Two qubits with YY coupling, and two modes with longitudinal and transverse coupling

With Pauli matrices X, Y, Z and untruncated oscillators a and b, in units of a's quantum,
H = 0.5(Z₁ + Z₂) + 0.5Y₁Y₂ + a†a + 2b†b + (0.4Z₁ + 0.2Z₂)(a + a†) + 0.5X₂(b + b†).
Bound the ground energy E from below, by sums of squares and by constraints on the ground state's moments.

Bounds are rounded outwards (lower ones down, upper ones up). Gaps and percentages come from the printed numbers, unless stated otherwise.

H is real and commutes with Z₁Z₂(−1)^(b†b). A Ritz state with up to 8 quanta gives E ≤ −1.51047984, which is S ≈ 0.392 below the uncoupled level at −1.118. Dropping the squares A†A with A = 0.4Z₁ + 0.2Z₂ + a and 2A†A with A = 0.25X₂ + b leaves −0.325 + 0.5(Z₁ + Z₂) + 0.5Y₁Y₂ − 0.16Z₁Z₂, so E ≥ −1.6031, a gap of 0.24 S.

Any other squares A†A may be dropped too, if what remains acts on the qubits alone. Letting A combine a, a†, b, b† and qubit operators of the same symmetry gives −1.5164, closing 94% of that gap. Further terms in A, the best pair first, with the runners-up in brackets:
iY₂a and iY₂a†: −1.5140, 96% closed (in their place, the pair with iY₂b would reach about −1.5140 and that with iZ₁Y₂a −1.5142).
iZ₁Y₂a and iZ₁Y₂a†: −1.5121, 98% closed (in their place, the pair with Z₁a would reach about −1.5121 and that with Z₁Z₂b −1.5126).
Z₁Z₂b and Z₁Z₂b†: −1.51085, 99.6% closed (in their place, the pair with Z₂b would reach about −1.51097 and that with Y₁Y₂b −1.51159).

Pruned and rounded, such a certificate is H = R + Σ Qᵢⱼvᵢ†vⱼ, with Q positive semidefinite and given by its lower triangle:
v = (a),
Q = [0.001].
v = (X₁, iY₁, X₂, X₁Z₂, iY₁Z₂, iZ₁Y₂, b, b†, iY₂a, iY₂a†),
Q = [0.09; −0.095, 0.114; −0.127, 0.181, 0.541; 0.101, −0.117, −0.178, 0.126; −0.125, 0.149, 0.286, −0.155, 0.21; −0.036, 0.098, 0.242, −0.103, 0.127, 0.404; 0.028, 0.039, 0.385, 0.042, 0.064, 0.064, 1.97; −0.028, 0.039, 0.115, −0.042, 0.064, 0.064, 0, 0.03; 0.025, 0.03, −0.147, −0.03, −0.04, 0.424, −0.011, −0.029, 0.99; 0.025, −0.03, −0.053, 0.03, −0.04, −0.024, −0.029, −0.011, 0, 0.009].
Expanding reproduces H's terms with oscillators, for example:
Z₁a: 0.424 − 0.024 = 0.4
Z₂a: 0.147 + 0.053 = 0.2
X₂b: 0.385 + 0.115 = 0.5
a†a: 0.001 + 0.99 + 0.009 = 1
b†b: 1.97 + 0.03 = 2
X₁b: 0.028 − 0.028 = 0
iY₁b: −0.039 + 0.039 = 0
X₁X₂a: −0.03 + 0.03 = 0
iX₁Y₂a: 0.025 − 0.025 = 0
iY₁X₂a: 0.04 − 0.04 = 0
What remains is R = −1.524, so E ≥ −1.524. This short version closes 85% of the first gap.

Allowing every A that is linear in the oscillators is the same as minimizing ⟨H⟩ over moments of degree 2 with all ⟨A†A⟩ ≥ 0, and gives −1.510507. An eigenstate also has ⟨[H, O]⟩ = 0, which that optimum violates. Of the most violated cases, these four gain most, with shares from unrounded bounds:
[H, X₁X₂a] = 0.2iX₁Y₂ + 0.4iY₁X₂ − X₁X₂a + i(X₁Y₂a + Y₁X₂a) + 0.4i(X₁Y₂a² + X₁Y₂a†a) + 0.8i(Y₁X₂a² + Y₁X₂a†a) has the mean −0.0015. Imposed alone, it closes 2.0% of what is left.
[H, Z₁a²] = −0.8a − 0.4Z₁Z₂a − 2Z₁a² + iX₁Y₂a² has the mean −0.0014. Imposed alone, it closes 1.2% of what is left.
[H, Y₁Y₂a] = −0.4iX₁Y₂ − 0.2iY₁X₂ − i(X₁Y₂a + Y₁X₂a) − Y₁Y₂a − 0.8i(X₁Y₂a² + X₁Y₂a†a) − 0.4i(Y₁X₂a² + Y₁X₂a†a) + i(Y₁Z₂ab + Y₁Z₂b†a) has the mean 0.0012. Imposed alone, it closes 1.2% of what is left.
[H, iY₁X₂a] = 0.4X₁X₂ − 0.2Y₁Y₂ + Z₂a + X₁X₂a − Y₁Y₂a − iY₁X₂a + 0.8(X₁X₂a² + X₁X₂a†a) − 0.4(Y₁Y₂a² + Y₁Y₂a†a) has the mean 0.0015. Imposed alone, it closes under 1% of what is left.
A ground state has ⟨O†[H, O]⟩ ≥ 0 as well, since O cannot lower its energy. The cases that limit the fourth moments are
O = a²: ⟨0.8Z₁a†²a + 0.4Z₂a†²a + 2a†²a²⟩ ≤ 0.
O = ab: ⟨0.5X₂a†b†a + 0.4Z₁a†b†b + 0.2Z₂a†b†b + 3a†b†ab⟩ ≤ 0.
O = b²: ⟨X₂b†²b + 4b†²b²⟩ ≤ 0.

In the table O runs over the products whose commutator fits the degree, and ⟨Oᵢ†[H, Oⱼ]⟩ is a positive matrix.
constraints | moments | lower bound | gap/S | time
degree 2: squares | 65 | −1.510507 | 6.9e-5 | 20 ms
and [H, O] | 65 | −1.510496 | 4.1e-5 | 20 ms
and O†[H, O] | 65 | −1.510496 | 4.1e-5 | 40 ms
degree 4: squares alone | 291 | −1.510507 | 6.9e-5 | 0.2 s
and O†[H, O] for O = a², ab, b² | 291 | −1.51048069 | 2.2e-6 | 0.2 s
and [H, O] | 291 | −1.51048028 | 1.1e-6 | 0.3 s
and O†[H, O] | 291 | −1.51047985* | 2.6e-8 | 0.8 s
*Proved, but the solver was too inaccurate to tell whether these constraints give more.
Squares of degree 4 alone gain nothing, as their quartic terms cannot cancel. The solver's residuals are bounded with the ground state's ‖aᵏψ‖ ≤ 0.6ᵏ and ‖bᵏψ‖ ≤ 0.25ᵏ, which follow from taking those powers for O. Maximizing ⟨H⟩ under the last row's constraints gives E ≤ −1.5104798 with no trial state.

With ⟨H⟩ held below the Ritz bound, the sixth row encloses these moments of the equal mixture of ground states:
moment | first row's optimum (uncertified) | proved
⟨Z₁⟩ | −0.947 | [−0.9472, −0.9471]
⟨Z₂⟩ | −0.907 | [−0.9072, −0.9071]
⟨Y₁Y₂⟩ | −0.301 | [−0.3012, −0.3011]
⟨Z₁a⟩ | −0.547 | [−0.5473, −0.5472]
⟨Z₂a⟩ | −0.528 | [−0.5277, −0.5276]
⟨X₂b⟩ | −0.143 | [−0.1434, −0.1433]
⟨a²⟩ | 0.324 | [0.3244, 0.3245]
⟨a†a⟩ | 0.317 | [0.3169, 0.3170]
⟨b†b⟩ | 0.021 | [0.0212, 0.0213]